Density-matrix bounds for beryllium dihydride (BeH₂) as the Be–H1 bond stretches, (4e, 6o)

The model geometry is linear, with these bond lengths in Å: each Be–H 1.34. From there Be–H1 is set to r = 1.1, 1.34, 1.6, 1.9, 2.3, 2.7 and 3.3 Å, the pieces moving rigidly. At each point H is the Coulomb Hamiltonian of 4 electrons in the 6 natural orbitals of a ¹A₁ CASSCF/cc-pVDZ solution, with 1 inner orbital (1 a₁) kept full. This finite model is defined by its integrals in double precision, and its lower bounds say nothing about the continuum.

Orbitals at 1.34 Å (C2v labels; main atomic weights; outer means beyond the valence shells):
1 (a₁): σ(Be–H1); H1 1s 66%, Be 2s 28%
2 (a₁): σ(Be–H2); H2 1s 70%, Be 2s 15%
3 (a₁): σ*(Be–H); Be 2s 54%, H1 1s 23%
4 (a₁): σ*(Be–H); Be 2p 84%, H2 1s 9%
5 (b₁), 6 (b₂): partly outer π

E(r) is H's lowest singlet eigenvalue, in millihartree (mEh) from −15.767 hartree. The correlation energy will mean its depth below the restricted Hartree–Fock solution of H that is reached from Φ, the closed-shell determinant of these orbitals with most weight in that state. How do the lower bounds hold up along this path, and do MP2 or coupled cluster fall below them?

Energy bounds are rounded outwards (lower ones down, upper ones up), and MP2, CCSD and CCSD(T) energies towards E. The bounds' gaps, and the percentages that follow, come from the printed numbers, and are rounded up where marked ≤.

⟨H⟩ is linear in the one- and two-electron density matrices (the moments), so its minimum under conditions that every state obeys is a lower bound, here certified in interval arithmetic. The minimizing moments are called the optimum. With annihilators a, occupations n = a†a and their total N, ⟨B†B⟩ ≥ 0 for any linear combination B of monomials aa (D), a†a† (Q) or a†a (G). For aaa (T1) or a†aa (T2), the three-electron terms cancel in ⟨B†B + BB†⟩ ≥ 0. The moments are spin-invariant, and obey the sum rules ⟨X(N − 4)⟩ = ⟨XS_z⟩ = 0 for X = 1 or a†a.

Full CI gives the trial state Ψ (¹A₁), which is numerically exact, so the gaps below are the lower bounds' own slack.
r | natural occupations | weight of Φ | correlation energy | E ≤
1.1 Å | 1.99 1.97 0.02 0.01 0.01 0.01 | 0.98 | 36.2 | −12.558
1.34 Å | 1.98 1.97 0.02 0.01 0.01 0.01 | 0.97 | 38.4 | −38.549
1.6 Å | 1.97 1.96 0.04 0.01 0.01 0.01 | 0.97 | 42.9 | −28.526
1.9 Å | 1.97 1.94 0.07 0.01 0.01 0.01 | 0.95 | 50.0 | −1.875
2.3 Å | 1.97 1.86 0.14 0.02 0.01 0.01 | 0.91 | 63.2 | 34.562
2.7 Å | 1.97 1.73 0.27 0.02 0.01 0.01 | 0.85 | 81.8 | 62.006
3.3 Å | 1.97 1.47 0.53 0.02 0.01 0.01 | 0.72 | 119 | 83.717

Lower bounds, with each gap as a share of the correlation energy:
r | DQ | DQG | DQG+T1 | DQG+T1+T2
1.1 Å | −20.26 (21%) | −12.679 (0.33%) | −12.582 (0.066%) | −12.559 (≤ 0.0028%)
1.34 Å | −49.89 (30%) | −38.749 (0.52%) | −38.590 (0.11%) | −38.550 (≤ 0.0027%)
1.6 Å | −42.61 (33%) | −28.795 (0.63%) | −28.588 (0.14%) | −28.527 (≤ 0.0024%)
1.9 Å | −16.41 (29%) | −2.230 (0.71%) | −1.963 (0.18%) | −1.876 (≤ 0.0020%)
2.3 Å | 20.92 (22%) | 34.079 (0.76%) | 34.447 (0.18%) | 34.561 (≤ 0.0016%)
2.7 Å | 48.62 (16%) | 61.403 (0.74%) | 61.867 (0.17%) | 62.005 (≤ 0.0013%)
3.3 Å | 70.11 (11%) | 83.062 (0.55%) | 83.538 (0.15%) | 83.716 (≤ 0.00085%)
mean seconds | 0.03 | 0.06 | 0.09 | 0.4

Next is the DQG optimum, uncertified. An eigenvalue is the least value of a condition's mean square over B with coefficients of norm 1 (– if above −10⁻⁵).
r | DQG gap | largest difference from Ψ's occupations | T1 eigenvalue | T2 eigenvalue | gap closed by T1
1.1 Å | 0.121 | 0.0003 | −0.00025 | −0.00072 | 80%
1.34 Å | 0.200 | 0.0004 | −0.00043 | −0.0011 | 80%
1.6 Å | 0.269 | 0.0008 | −0.00068 | −0.0015 | 77%
1.9 Å | 0.355 | 0.0011 | −0.0010 | −0.0021 | 75%
2.3 Å | 0.483 | 0.0015 | −0.0014 | −0.0030 | 76%
2.7 Å | 0.603 | 0.0017 | −0.0016 | −0.0038 | 77%
3.3 Å | 0.655 | 0.0011 | −0.0014 | −0.0047 | 73%

At 1.34 Å, Ψ has the leading weights |220000⟩ 0.974, |022000⟩ 0.0046, |200020⟩ 0.0040 (digits are occupations of that point's natural orbitals, in order). The DQG optimum violates T1, for example on orbitals 1 [σ(Be–H1)], 2 [σ(Be–H2)] and 3, 4 [σ*(Be–H)]. Take B₁ = a₂↓a₂↑a₁↑, B₂ = a₃↓a₃↑a₂↑, B₃ = a₄↓a₄↑a₁↑ and B₄ = a₃↓a₃↑a₁↑, with {B₂†, B₃} = 0 (braces are anticommutators).
rounded mean of | Ψ | DQG
{B₁†, B₁} = n₁↑n₂↑n₂↓ + (1−n₁↑)(1−n₂↑)(1−n₂↓) = 1 − n₁↑ − n₂↑ − n₂↓ + n₁↑n₂↑ + n₁↑n₂↓ + n₂↑n₂↓ | 0.97447 | 0.97677
{B₂†, B₂} = n₂↑n₃↑n₃↓ + (1−n₂↑)(1−n₃↑)(1−n₃↓) | 0.01444 | 0.01319
{B₃†, B₃} = n₁↑n₄↑n₄↓ + (1−n₁↑)(1−n₄↑)(1−n₄↓) | 0.00658 | 0.00696
{B₄†, B₄} = n₁↑n₃↑n₃↓ + (1−n₁↑)(1−n₃↑)(1−n₃↓) | 0.00397 | 0.00440
{B₁†, B₂} = −[n₂↑ + (1−n₂↑)]a†₁↑a†₂↓a₃↓a₃↑ = −a†₁↑a†₂↓a₃↓a₃↑ | −0.00985 | −0.01265
{B₁†, B₃} = [n₁↑ + (1−n₁↑)]a†₂↑a†₂↓a₄↓a₄↑ = a†₂↑a†₂↓a₄↓a₄↑ | −0.03973 | −0.04121
{B₁†, B₄} = [n₁↑ + (1−n₁↑)]a†₂↑a†₂↓a₃↓a₃↑ = a†₂↑a†₂↓a₃↓a₃↑ | −0.05463 | −0.05931
{B₂†, B₄} = [n₃↑n₃↓ − (1−n₃↑)(1−n₃↓)]a†₂↑a₁↑ = −(1 − n₃↑ − n₃↓)a†₂↑a₁↑ | 0.00237 | 0.00265
{B₃†, B₄} = [n₁↑ + (1−n₁↑)]a†₄↑a†₄↓a₃↓a₃↑ = a†₄↑a†₄↓a₃↓a₃↑ | 0.00393 | 0.00440
For B = B₁ − 3B₂ − 7B₃ + 19B₄, the last column gives ⟨B†B + BB†⟩ = 0.97677 + 9×0.01319 + 49×0.00696 + 361×0.00440 + 6×0.01265 + 14×0.04121 − 38×0.05931 − 114×0.00265 − 266×0.00440 = −0.04852, against 0.08384 in Ψ. Alone, this 4×4 block gives E ≥ −38.729, closing 10% of the gap.

That optimum also violates T2, for example on orbitals 3, 4 [σ*(Be–H)]. For B = a†₃↓a₄↑a₃↑, {B†, B} = n₃↑(1−n₃↓)n₄↑ + (1−n₃↑)n₃↓(1−n₄↑) = n₃↓ − n₃↑n₃↓ + n₃↑n₄↑ − n₃↓n₄↑ has the mean 0.00004 in Ψ, but −0.00017 in that optimum. Alone, this inequality gives E ≥ −38.731, closing 9.0% of the gap.

At 3.3 Å, where the DQG gap is largest in mEh, Ψ has the leading weights |220000⟩ 0.722, |202000⟩ 0.261, |020200⟩ 0.0045. The DQG optimum violates T2, for example on orbitals 1 [σ(Be–H2)], 2 [σ(Be–H1)], 3 [σ*(Be–H1)] and 4 [σ*(Be–H2)]. Take B₁ = a†₄↓a₃↑a₁↑ and B₂ = a†₁↓a₂↑a₁↑.
rounded mean of | Ψ | DQG
{B₁†, B₁} = n₁↑n₃↑(1−n₄↓) + (1−n₁↑)(1−n₃↑)n₄↓ = n₄↓ + n₁↑n₃↑ − n₁↑n₄↓ − n₃↑n₄↓ | 0.2656 | 0.2653
{B₂†, B₂} = n₁↑(1−n₁↓)n₂↑ + (1−n₁↑)n₁↓(1−n₂↑) | 0.0003 | 0.0000
{B₁†, B₂} = [n₁↑ + (1−n₁↑)]a†₁↓a†₃↑a₄↓a₂↑ = a†₁↓a†₃↑a₄↓a₂↑ | −0.0054 | −0.0114
In the last column B₂ has a mean square of about zero, which by Cauchy–Schwarz leaves no room for such a cross term. For B = B₁ + 15B₂, ⟨B†B + BB†⟩ = 0.2653 + 225×0.0000 − 30×0.0114 = −0.0767, against 0.1711 in Ψ. Alone, this 2×2 block gives E ≥ 83.130, closing 10% of the gap.

That optimum also violates T1, for example on orbitals 1 [σ(Be–H2)], 2 [σ(Be–H1)], 3 [σ*(Be–H1)] and 4 [σ*(Be–H2)]. Take B₁ = a₄↑a₂↓a₂↑, B₂ = a₃↑a₂↑a₁↓ and B₃ = a₃↓a₂↑a₁↑.
rounded mean of | Ψ | DQG
{B₁†, B₁} = n₂↑n₂↓n₄↑ + (1−n₂↑)(1−n₂↓)(1−n₄↑) = 1 − n₂↑ − n₂↓ − n₄↑ + n₂↑n₂↓ + n₂↑n₄↑ + n₂↓n₄↑ | 0.26833 | 0.26894
{B₂†, B₂} = n₁↓n₂↑n₃↑ + (1−n₁↓)(1−n₂↑)(1−n₃↑) | 0.00073 | 0.00074
{B₃†, B₃} = n₁↑n₂↑n₃↓ + (1−n₁↑)(1−n₂↑)(1−n₃↓) | 0.00027 | 0.00036
{B₁†, B₂} = −[n₂↑ + (1−n₂↑)]a†₂↓a†₄↑a₃↑a₁↓ = −a†₂↓a†₄↑a₃↑a₁↓ | −0.00821 | −0.01451
{B₁†, B₃} = −[n₂↑ + (1−n₂↑)]a†₂↓a†₄↑a₃↓a₁↑ = −a†₂↓a†₄↑a₃↓a₁↑ | 0.00538 | 0.01144
{B₂†, B₃} = [n₂↑ + (1−n₂↑)]a†₁↓a†₃↑a₃↓a₁↑ = a†₁↓a†₃↑a₃↓a₁↑ | −0.00037 | −0.00018
For B = B₁ + 7B₂ − 8B₃, the last column gives ⟨B†B + BB†⟩ = 0.26894 + 49×0.00074 + 64×0.00036 − 14×0.01451 − 16×0.01144 + 112×0.00018 = −0.03778, against 0.16180 in Ψ. Alone, this 3×3 block gives E ≥ 83.083, closing 3.2% of the gap.

MP2, CCSD (iterated from the CISD amplitudes) and CCSD(T) are floating-point values for the same H, on the restricted Hartree–Fock solution that Φ relaxes to.
r | HOMO–LUMO gap (hartree) | MP2 | CCSD | CCSD(T)
1.1 Å | 1.00 | −1.4 | −12.536 | −12.552
1.34 Å | 0.93 | −26.1 | −38.523 | −38.541
1.6 Å | 0.80 | −13.7 | −28.486 | −28.512
1.9 Å | 0.65 | 17.0 | −1.805 | −1.851
2.3 Å | 0.49 | 61.2 | 34.713 | 34.609
2.7 Å | 0.39 | 99.6 | 62.30 | 62.080
3.3 Å | 0.28 | 141.0 | 84.33 | 83.749
All the values shown lie above the upper bounds, and so above E.

One point's lower bound and another's upper bound enclose E(3.3 Å) − E(1.34 Å), which the trial energies put at 122.266.
conditions | at least | at most | width over that
DQG | 83.062 − (−38.549) = 121.611 | 83.717 − (−38.749) = 122.466 | 0.70%
DQG+T1 | 83.538 − (−38.549) = 122.087 | 83.717 − (−38.590) = 122.307 | 0.18%
DQG+T1+T2 | 83.716 − (−38.549) = 122.265 | 83.717 − (−38.550) = 122.267 | 0.0016%
DQG proves that 1.34 Å is the lowest of these points in this orbital space, whereas DQ cannot rule out 1.6 Å.